Bounds along a uniform stretch of He₂H₂⁴⁺ (line)

Two electrons move in the continuum around fixed nuclei: He(1), H(1), He(2) and H(2) lie on a line in that order, with spacing R. In atomic units Ĥ = h₁ + h₂ + 1/r₁₂ + 9.1666…/R, with h = −∇²/2 − 2/r_He(1) − 1/r_H(1) − 2/r_He(2) − 1/r_H(2), and the last term of Ĥ is the Coulomb energy among the centres. A third electron is also added, with its own h and repulsions. The point group is C∞v, of whose rotations about the z axis only multiples of 45° are used to sort the states. Enclose the lowest singlet, triplet, doublet and quartet at R = 0.8, 1.5 and 2.5, and the two-electron levels between those sizes.

Bounds are rounded outwards (lower ones down, upper ones up), with a²L rounded down and the tangents' coefficients up. Gaps come from the printed numbers.

Certified lower bounds on the lowest few levels of h are:

R | 1σ | 2σ | 3σ | 4σ | 1π
0.8 | −5.826 | −4.685 | −2.926 | −2.247 | −2.867
1.5 | −4.043 | −3.633 | −2.693 | −2.125 | −2.123
2.5 | −3.2088 | −2.9517 | −2.1871 | −1.7765 | −1.5924

The electrons' repulsion is positive, so filling those levels gives a lower bound, called bare. Bazley's bound restores part of the repulsion, by the Cauchy–Schwarz inequality 1/r₁₂ ≥ (Q r₁₂ Q)⁻¹ on a set Q of orbital pairs. Correlated Gaussians give the upper bound. If that lies below Bazley's bound ρ on the next level of the same symmetry (or a later one, if several are treated together), their residual, weighted by the inverse kinetic energy, gives a third lower bound (Temple and Lehmann). The lowest singlet has no node and so is totally symmetric, while for other spins the lower bounds are taken over every symmetry and Gaussians are tried in the likeliest. The leading configurations' weights are uncertified. These first tables omit the Coulomb energy among the centres, and give in brackets the gap to the upper bound as a share of the trial function's mean electron repulsion W.

R | lowest singlet found | W | bare | Bazley | ρ | best enclosure
0.8 | ¹Σ⁺ (1σ)² 94% | 1.002 | −11.652 | −10.578 (5.3%) | −9.402 | [−10.524656, −10.524517] (0.014%)
1.5 | ¹Σ⁺ 1σ 2σ 61%, (1σ)² 33% | 0.442 | −8.086 | −7.353 (2.7%) | −6.969 | [−7.341438, −7.341107] (0.075%)
2.5 | ¹Σ⁺ 1σ 2σ over 99% | 0.205 | −6.4176 | −5.9553 (4.8%) | −5.423 | [−5.9453917, −5.9453636] (0.014%)

R | lowest triplet found | W | bare | Bazley | ρ | best enclosure
0.8 | ³Σ⁺ 1σ 2σ 99% | 0.663 | −10.511 | −9.838 (2.2%) | −8.084 | [−9.8233609, −9.8232980] (0.0095%)
1.5 | ³Σ⁺ 1σ 2σ 99% | 0.369 | −7.676 | −7.299 (1.7%) | −6.199 | [−7.2927335, −7.2926793] (0.015%)
2.5 | ³Σ⁺ 1σ 2σ over 99% | 0.205 | −6.1605 | −5.9552 (4.9%) | −5.015 | [−5.9452663, −5.9452542] (0.0059%)

R | lowest doublet found | W | bare | Bazley | ρ | best enclosure
0.8 | ²Σ⁺ | 2.564 | −16.337 | −13.697 (4.7%) | −12.738 | [−13.5952, −13.5753] (0.78%)
1.5 | ²Σ⁺ | 1.702 | −11.719 | −9.936 (4.4%) | −9.574 | [−9.8970, −9.8613] (2.1%)
2.5 | ²Σ⁺ | 1.330 | −9.3693 | −7.957 (6.9%) | −7.722 | [−7.8838, −7.8648] (1.4%)

R | lowest quartet found | W | bare | Bazley | ρ | best enclosure
0.8 | ⁴Σ⁺ | 1.833 | −13.437 | −11.527 (2.5%) | −11.068 | [−11.5212, −11.4807] (2.2%)
1.5 | ⁴Σ⁺ | 1.335 | −10.369 | −8.979 (2.0%) | −8.582 | [−8.9775, −8.9528] (1.9%)
2.5 | ⁴Σ⁺ | 0.959 | −8.3476 | −7.380 (2.2%) | −7.164 | [−7.3765, −7.3588] (1.8%)

R | triplet − singlet with Bazley's bounds | with the best
0.8 | [0.686517, 0.7547020] | [0.7011561, 0.7013580]
1.5 | [0.042107, 0.0603207] | [0.0483735, 0.0487587]
2.5 | [−0.0098364, 0.0100458] | [0.0000973, 0.0001375]

Scaling lengths by R turns R²Ĥ into a kinetic energy plus R times a fixed potential, so for the total energy R²E is concave. At each size a, adding the centres' unrounded energy gives totals L ≤ E ≤ U. Chords of a²L bound R²E from below, and the trial function, of kinetic energy T, gives the tangent a²T + a(U − T)R from above. U is raised by 0.0001, which covers the rounding of T for R ≥ a/2.

a | singlet [L, U] | T | a²L | tangent | halfway to the next size
0.8 | [0.9336, 0.9340] | 4.2599 | 0.5975 | 2.7264 − 2.6607R | E(1.15) ∈ [−0.83, −0.25]
1.5 | [−1.2304, −1.2298] | 3.6395 | −2.7684 | 8.1889 − 7.3039R | E(2) ∈ [−2.13, −1.61]
2.5 | [−2.2788, −2.2785] | 3.9542 | −14.2425 | 24.7138 − 15.5817R | —

a | triplet [L, U] | T | a²L | tangent | halfway to the next size
0.8 | [1.6349, 1.6352] | 5.2994 | 1.0463 | 3.3917 − 2.9313R | E(1.15) ∈ [−0.61, 0.02]
1.5 | [−1.1817, −1.1814] | 3.9565 | −2.6589 | 8.9022 − 7.7068R | E(2) ∈ [−2.12, −1.62]
2.5 | [−2.2786, −2.2784] | 3.9559 | −14.2413 | 24.7244 − 15.5857R | —